Order of two Bloch levels at P in a body-centred cubic lattice with space group Im3̄m

A particle in the infinite continuum has H = −∇² + V, with

V = 0.8 C₁ − 1.5 C₂
C₁ = cos(x + y) + cos(x − y) + cyclic
C₂ = cos 2x cos 2y cos 2z

Lengths are in units of a/2π and energies of (2πħ/a)²/2m, for a cube of side a. Reciprocal vectors G = (h, j, l) have integer entries with h + j + l even, and |G|² = h² + j² + l².

At Bloch vectors ±k, with k = (1/2, 1/2, 1/2), sector A is even under (x, y, z) → (x, −y, z) and (x, z, y), and odd under (−x, y, z). Sector B is even under (z, y, x) and (x, z, y), and odd under (−x, y, z). Bound their lowest levels, E_A and E_B, and Δ = E_B − E_A. “+ cyclic” adds the two images, under x → y → z → x, of all the terms before it in its sum.

Bounds are rounded outwards (lower ones down, upper ones up), and each term in a sum's upper bound is rounded up. Percentages and bounds on Δ come from the printed numbers.

Term by term V ≥ −(0.8×6 + 1.5×1) = −6.3, and subdividing the cell proves V ≥ v = −3.11.

Sector A has symmetrized waves of kinetic energy 0.75, 2.75, 2.75, …, of which ten are needed.

function | kinetic energy t | mean square
f₁ = sin(x/2) cos(y/2) cos(z/2) | 0.75 | 1/8
f₂ = sin(3x/2) cos(y/2) cos(z/2) | 2.75 | 1/8
f₃ = sin(3x/2) cos(3y/2) cos(z/2) + sin(3x/2) cos(y/2) cos(3z/2) | 4.75 | 1/4
f₄ = sin(x/2) cos(3y/2) cos(3z/2) | 4.75 | 1/8
f₅ = sin(3x/2) cos(3y/2) cos(3z/2) | 6.75 | 1/8
f₆ = sin(5x/2) cos(3y/2) cos(3z/2) | 10.75 | 1/8
f₇ = sin(3x/2) cos(5y/2) cos(3z/2) + sin(3x/2) cos(3y/2) cos(5z/2) | 10.75 | 1/4
f₈ = sin(5x/2) cos(5y/2) cos(3z/2) + sin(5x/2) cos(3y/2) cos(5z/2) | 14.75 | 1/4
f₉ = sin(3x/2) cos(5y/2) cos(5z/2) | 14.75 | 1/8
f₁₀ = sin(5x/2) cos(5y/2) cos(5z/2) | 18.75 | 1/8

C₁f₁ = −(1/2) f₁ + f₂ + (1/2) f₃ + (1/2) f₄
C₂f₁ = −(1/8) f₅ + (1/8) f₆ − (1/8) f₇ + (1/8) f₈ − (1/8) f₉ + (1/8) f₁₀
Vf₁ = −0.4 f₁ + 0.8 f₂ + 0.4 f₃ + 0.4 f₄ + 0.1875 f₅ − 0.1875 f₆ + 0.1875 f₇ − 0.1875 f₈ + 0.1875 f₉ − 0.1875 f₁₀

So f₁ has energy θ = 0.75 − 0.4 = 0.35, and squared couplings (after normalization) w₂ = 0.8² = 0.64, w₃ = 0.4²×2 = 0.32, w₄ = 0.4² = 0.16, w₅ = 0.1875² = 9/256, w₆ = 0.1875² = 9/256, w₇ = 0.1875²×2 = 0.0703125, w₈ = 0.1875²×2 = 0.0703125, w₉ = 0.1875² = 9/256 and w₁₀ = 0.1875² = 9/256. W = V − v is nonnegative with mean 2.71 in f₁, so Cauchy–Schwarz gives W ≥ |Wf₁⟩⟨Wf₁|/⟨f₁, Wf₁⟩ (Aronszajn). This rank-one term lifts the lowest level of −∇² + v from −2.36 to at least E, for any E between that and the next level, −0.36, at which Σ w/(t + v − E) ≤ 2.71²/(E + 2.36) − 2.71. At E = −0.76 the left side is 0.64/0.4 + 0.48/2.4 + (9/256)/4.4 + (27/256)/8.4 + (27/256)/12.4 + (9/256)/16.4 ≤ 1.600 + 0.200 + 0.008 + 0.013 + 0.009 + 0.003 = 1.833 and the right is at least 1.88, so E_A ≥ −0.76. V averages 0.4 in f₂, so f₁ + u f₂ has energy (0.35 + 1.6 u + 3.15 u²)/(1 + u²), and u = −0.27 gives E_A ≤ 0.14.

Sector B starts at t = 0.75, 2.75, 4.75, …, of which seven are needed.

function | t | mean square
g₁ = sin(x/2) sin(y/2) sin(z/2) | 0.75 | 1/8
g₂ = sin(3x/2) sin(y/2) sin(z/2) + cyclic | 2.75 | 3/8
g₃ = sin(3x/2) sin(3y/2) sin(z/2) + cyclic | 4.75 | 3/8
g₄ = sin(3x/2) sin(3y/2) sin(3z/2) | 6.75 | 1/8
g₅ = sin(5x/2) sin(3y/2) sin(3z/2) + cyclic | 10.75 | 3/8
g₆ = sin(5x/2) sin(5y/2) sin(3z/2) + cyclic | 14.75 | 3/8
g₇ = sin(5x/2) sin(5y/2) sin(5z/2) | 18.75 | 1/8

C₁g₁ = (3/2) g₁ − g₂ + (1/2) g₃
C₂g₁ = −(1/8) g₄ + (1/8) g₅ − (1/8) g₆ + (1/8) g₇
Vg₁ = 1.2 g₁ − 0.8 g₂ + 0.4 g₃ + 0.1875 g₄ − 0.1875 g₅ + 0.1875 g₆ − 0.1875 g₇

Here θ = 0.75 + 1.2 = 1.95, and w₂ = 0.8²×3 = 1.92, w₃ = 0.4²×3 = 0.48, w₄ = 0.1875² = 9/256, w₅ = 0.1875²×3 = 27/256, w₆ = 0.1875²×3 = 27/256 and w₇ = 0.1875² = 9/256. Now W has mean 4.31, and E = −0.67 lies between −2.36 and −0.36. The sum is 1.92/0.31 + 0.48/2.31 + (9/256)/4.31 + (27/256)/8.31 + (27/256)/12.31 + (9/256)/16.31 ≤ 6.194 + 0.208 + 0.009 + 0.013 + 0.009 + 0.003 = 6.436, against 4.31²/1.69 − 4.31 ≥ 6.681, so E_B ≥ −0.67. V averages 1.2 in g₂, so g₁ + u g₂ has energy (1.95 − 4.8 u + 11.85 u²)/(1 + 3 u²), and u = 0.3 gives E_B ≤ 1.25.

So far −0.81 ≤ Δ ≤ 2.01, which leaves the order open. Now let P project on a sector's n functions of least kinetic energy, listed above or not. Ritz's upper bound ignores the rest. Schur's lower bound keeps the couplings to them, but lowers V to −3.11 among them. Aronszajn's lowers W = V + 3.11 ≥ 0 to WP(PWP)⁻¹PW, and also bounds the second level, which Temple's inequality needs.

sector | n | Ritz (upper) | Schur | Aronszajn | Temple | (upper − best lower)/splitting | time
A | 1 | 0.35 | −0.96 | −0.76 | no bound | 103% | 9 ms
A | 3 | 0.13 | −0.09 | −0.07 | −0.37 | 18% | 5 ms
A | 8 | 0.067 | 0.036 | 0.038 | −0.069 | 2.7% | 5 ms
A | 22 | 0.0468 | 0.0435 | 0.0436 | 0.0213 | 0.30% | 7 ms
A | 50 | 0.044070 | 0.044033 | 0.044033 | 0.043546 | 0.0034% | 13 ms
A | 112 | 0.04403727 | 0.04403680 | 0.04403681 | 0.04402589 | 4.3×10⁻⁵% | 43 ms
B | 1 | 1.95 | −1.05 | −0.67 | no bound | 242% | 5 ms
B | 3 | 1.22 | 1.01 | 1.04 | 0.90 | 17% | 5 ms
B | 7 | 1.1339 | 1.1241 | 1.1242 | 1.0914 | 0.90% | 6 ms
B | 16 | 1.12667 | 1.12603 | 1.12604 | 1.12198 | 0.058% | 7 ms
B | 39 | 1.1261343 | 1.1261326 | 1.1261326 | 1.1261103 | 0.00016% | 10 ms

Hence 1.08209533 ≤ Δ ≤ 1.08209749, and A is lower. Among all the levels at this k (uncertified), E_A is shared by bands 1 to 3 and E_B is band 4.

First-order perturbation theory gives Δ = 1.6. Second order gives 0.35 − 0.64/2 − 0.48/4 − (9/256)/6 − (27/256)/10 − (27/256)/14 − (9/256)/18 ≈ −0.116 for A, which is provably too low, by about 15% of |Δ|. For B it gives 1.95 − 1.92/2 − 0.48/4 − (9/256)/6 − (27/256)/10 − (27/256)/14 − (9/256)/18 ≈ 0.844, which is provably too low, by about 26% of |Δ|.

Against E_A ≈ 0.04404, at n = 8 the Ritz value, 0.06674, is 0.02270 too high and the Schur bound, 0.03680, is 0.00724 too low. The omitted part of the state has mean kinetic energy 12 and mean potential −0.6 (uncertified), where the bound assumes −3.11. Giving every omitted function the least of their kinetic energies, 8.75, makes the Schur bound 0.01778, which multiplies its error by 3.6. Using the floor −6.3 instead makes the Schur bound 0.01486, which multiplies its error by 4.0.